Bose–Hubbard model on the zigzag chain at filling 1

Each site of the infinite zigzag chain (short bonds join i to i + 1, and long bonds i to i + 2) holds any number of bosons, n = b†b. A site has 2 short bonds and 2 long bonds.
H = −Σ_short K_ij − 0.1 Σ_long K_ij + Σ u_i, with K_ij = b_i†b_j + h.c. and u = ¾n(n − 1).
Bound e, the lowest energy per site at mean density ⟨n⟩ = 1.

Bounds and percentage ranges are rounded outwards (lower ends down, upper ends up). Gaps and other percentages come from the printed numbers.

Anderson's bound writes H as a sum of overlapping cluster Hamiltonians h, each at least its lowest level. A chemical potential handles the density: replacing u by v = u + n shifts e by 1. Each h conserves N = Σ n, so small N can be diagonalized (levels at or near the minimum are rounded down, to certified floors). For the tail of large N, h is bounded by a sum of one-site floors, since ±K_ij ≤ n_i + n_j.
A short bond has h = −K₁₂ + (5/11)(v₁ + v₂). On |1, 1⟩, |2, 0⟩ (symmetrized) it is [10/11, −2; −2, 35/22]. For N = 0…4 the lowest levels are 0, −0.545, −0.7789, −0.687, −0.265. For whole n the floor is (15/44)n² − (39/44)n ≥ 0.7n − 199/110 on each end, so h ≥ 0.7N − 199/55, which is at least −0.1182 from N = 5 on.
A long bond has 0.1 times the h of a short bond.
So e ≥ −1 − 0.7789 − 0.0779 ≥ −1.857.

For the star of bonds around a site, let h be 0.59u + 0.46n at the centre, plus the mean of 0.39u + 0.54n − K over its 2 short neighbours, plus the mean of 0.02u + 0.07n − 0.1K over its 2 long neighbours. For N = 0…8 the lowest levels are 0, −0.354, −0.547, −0.622, −0.6406, −0.6411, −0.629, −0.607, −0.576, and none is below −0.537 from there to N = 17. For whole n the floor is 0.4425n² − 1.0825n ≥ 0.075n − 0.715 on the centre, 0.14625n² − 0.37625n ≥ 0.075n − 0.3175 on each of 2 tips and 0.0075n² − 0.0225n ≥ 0.075n − 0.315 on each of 2 tips, so h ≥ 0.075N − 1.98, which is at least −0.63 from N = 18 on. The stars add up to H with u replaced by u + 1.07n, so e ≥ −1.07 − 0.6411 ≥ −1.712.

Trial states bound e from above. The best Gutzwiller product of one-site states that was found has probabilities P(0), P(1), … ≈ 0.288, 0.468, 0.205, 0.036, 0.003, <0.001, … with |⟨b⟩| = 0.98. From its unrounded amplitudes, on-site energy 0.5021 and hopping −2.101 give e ≤ −1.598. Products of clusters of 2 sites, holding 1/2 of the short bonds, give −1.614. Matrix-product states of bond dimension 2, 4, 8 and 12 give −1.653, −1.661, −1.662 and −1.662.

In the table, a cluster's bonds first have equal weights within a class, each with its share of its ends. Then each u, n and bond gets its own weight. The chemical potential is optimized for every entry. Sectors up to the listed N (lower for a row's smaller clusters) are certified one by one, on symmetric states, which hold the lowest level by Perron–Frobenius. A double star is a bond and every bond that touches it. A star's rim is the bonds among its tips. 'With all neighbours' adds every adjacent site, and all bonds among them. An asterisk means that the tail's floor is reached, so a higher N could do better. Gaps from the reweighted bounds to −1.662 are relative to T = 2.11, the size of the hopping energy in the matrix-product state.
clusters | sites | N ≤ | states in the largest sector | e ≥ (equal) | e ≥ (reweighted) | gap | seconds
bonds | 2, 2 | 24 | 13 | −1.857 | −1.857 | 9.2% | 0.1
triangles | 3 | 8 | 25 | −1.765 | −1.763 | 4.8% | 0.07
two triangles on one bond | 4 | 10 | 146 | −1.727 | −1.722 | 2.8% | 0.1
stars | 5 | 19 | 2640 | −1.714 | −1.711 | 2.3% | 2
stars with their rims | 5 | 13 | 1204 | −1.709 | −1.702 | 1.9% | 0.5
6 consecutive sites | 6 | 15 | 7752 | −1.698 | −1.690 | 1.3% | 1
double stars | 6, 7 | 21 | 148148 | −1.694 | −1.684 | 1.0% | 120
triangles with all neighbours | 7 | 17 | 50556 | −1.692 | −1.683* | 1.0% | 23
bonds with all neighbours | 6, 7 | 17 | 50556 | −1.695 | −1.683* | 1.0% | 22

For the triangles with all neighbours, leaving the weights of n, of u or of the bonds unoptimized gives −1.685, −1.690 or −1.690. With all weights free, also making equivalent sites agree on every P(n) up to n = 4 adds nothing visible. Thus −1.683 ≤ e ≤ −1.662, and the Gutzwiller bound is too high by 3.0% to 4.1% of T.

With the hopping scaled by s, using reweighted 6 consecutive sites:
s | e ≥ | Gutzwiller e ≤ | its largest |⟨b⟩|
1/4 | −0.196 | −0.133 | 0.83
1/2 | −0.654 | −0.578 | 0.94
3/4 | −1.164 | −1.079 | 0.97
5/4 | −2.224 | −2.127 | 0.98
3/2 | −2.762 | −2.662 | 0.99
2 | −3.845 | −3.740 | 0.99
As e is concave in s, the true hopping energy at s = 1 is at least (−3.845 + 1.662)/1 = −2.183 and at most (−1.662 + 0.654)/0.5 = −2.016.